Bound states of a network with six attractive vertices and one lead

The wires are AB, BE, CD of length 1; AC, CE, CF, DF of length 2. A half-infinite lead starts at B. A continuous ψ has the energy ∫ψ′² + Σαψ(vertex)², with α = −1 at A, B, C, D, E and F. Count the levels λ = −κ² below the continuum, and bound them.

Bounds on λ and κ are rounded outwards (lower ones down, upper ones up), and for the supersolution κ coth κℓ is rounded down and κ/sinh κℓ up. Percentages and factors come from the printed bounds, and are rounded up.

For given vertex values, named after the vertices, the least energy is approached with ψ linear on the wires and nearly constant on the leads:

A²/2 + B² + 3C²/2 + D²/2 + E²/2 − 2AB − AC − 2BE − 2CD − CE − CF − DF
= (1/2)(A − 2B − C)² − (B + C + E)² + (3/2)(E + C/3)² + (11/6)(C − 6D/11 − 3F/11)² − (1/22)(D + 17F)² + 13F².

With two negative squares, there are exactly two negative levels.

Cutting every wire at its midpoint lowers all levels, and forcing ψ = 0 at a vertex's neighbours raises the lowest. Either way, each attractive vertex is left at the centre of a star, whose κ solves one equation.

vertex | cut star | pinned star
A, D, E | κ[tanh(κ/2) + tanh(κ)] = 1, κ ≤ 0.888 | unbound: Σ1/ℓ = 3/2 ≥ 1
B | κ[1 + 2 tanh(κ/2)] = 1, κ ≤ 0.624 | unbound: Σ1/ℓ = 2 ≥ 1
C | κ[tanh(κ/2) + 3 tanh(κ)] = 1, κ ≤ 0.559 | unbound: Σ1/ℓ = 5/2 ≥ 1
F | κ[2 tanh(κ)] = 1, κ ≤ 0.772 | unbound: Σ1/ℓ = 1 ≥ 1

So λ₁ ≥ −0.789. No pinned star binds, though the network does.

For given vertex values, the least energy plus κ²∫ψ² is a quadratic form. Its matrix Q has the diagonal α + κ×(leads) + Σκ coth κℓ and the off-diagonals −κ/sinh κℓ. At κ = 0.76, (κ coth κℓ, κ/sinh κℓ) is (1.185, 0.910) for ℓ = 1; (0.836, 0.350) for ℓ = 2. Rounded down and applied to (50, 43, 34, 45, 50, 42), Q gives

A: 1.021×50 − 0.910×43 − 0.350×34 = 0.02
B: 2.130×43 − 0.910×(50 + 50) = 0.59
C: 2.693×34 − 0.350×(50 + 50 + 42) − 0.910×45 = 0.912
D: 1.021×45 − 0.910×34 − 0.350×42 = 0.305
E: 1.021×50 − 0.910×43 − 0.350×34 = 0.02
F: 0.672×42 − 0.350×(34 + 45) = 0.574

Such a positive vector with no negative row (a supersolution) makes Q positive semidefinite, so λ₁ ≥ −0.5776. In general Q has one negative pivot for each level below −κ². Take the pivots from A to F.

At κ = 0.756 they are 1.02, 1.31, 2.49, 0.683, 0.189, 0.011, and at 0.755 the negative one is F's −0.0032, so −0.5716 ≤ λ₁ ≤ −0.5700.
At κ = 0.589 they are 0.825, 0.734, 1.77, 0.321, −1.81, 0.00025, and at 0.588 the negative ones are E's −1.8 and F's −0.0046, so −0.3470 ≤ λ₂ ≤ −0.3457.

Against those upper bounds, κ² of the deepest cut stars overstates the binding energies by at most 39% and a factor of 2.3, and the supersolution, with κ set just above the numerical ground state's, overstates the first by at most 1.4%.

With R the inverse of the zero-energy form's matrix, changing one α by −1/Rᵥᵥ makes that form singular, and a level passes through zero.

vertex | α | Rᵥᵥ | the count becomes
A | −1 | 9/13 | 3 for α < −22/9 ≈ −2.44
B | −1 | −3/13 | 1 for α ≥ 10/3
C | −1 | 3/13 | 3 for α < −16/3
D | −1 | 3/13 | 3 for α < −16/3
E | −1 | 9/13 | 3 for α < −22/9 ≈ −2.44
F | −1 | 1/13 | 3 for α < −14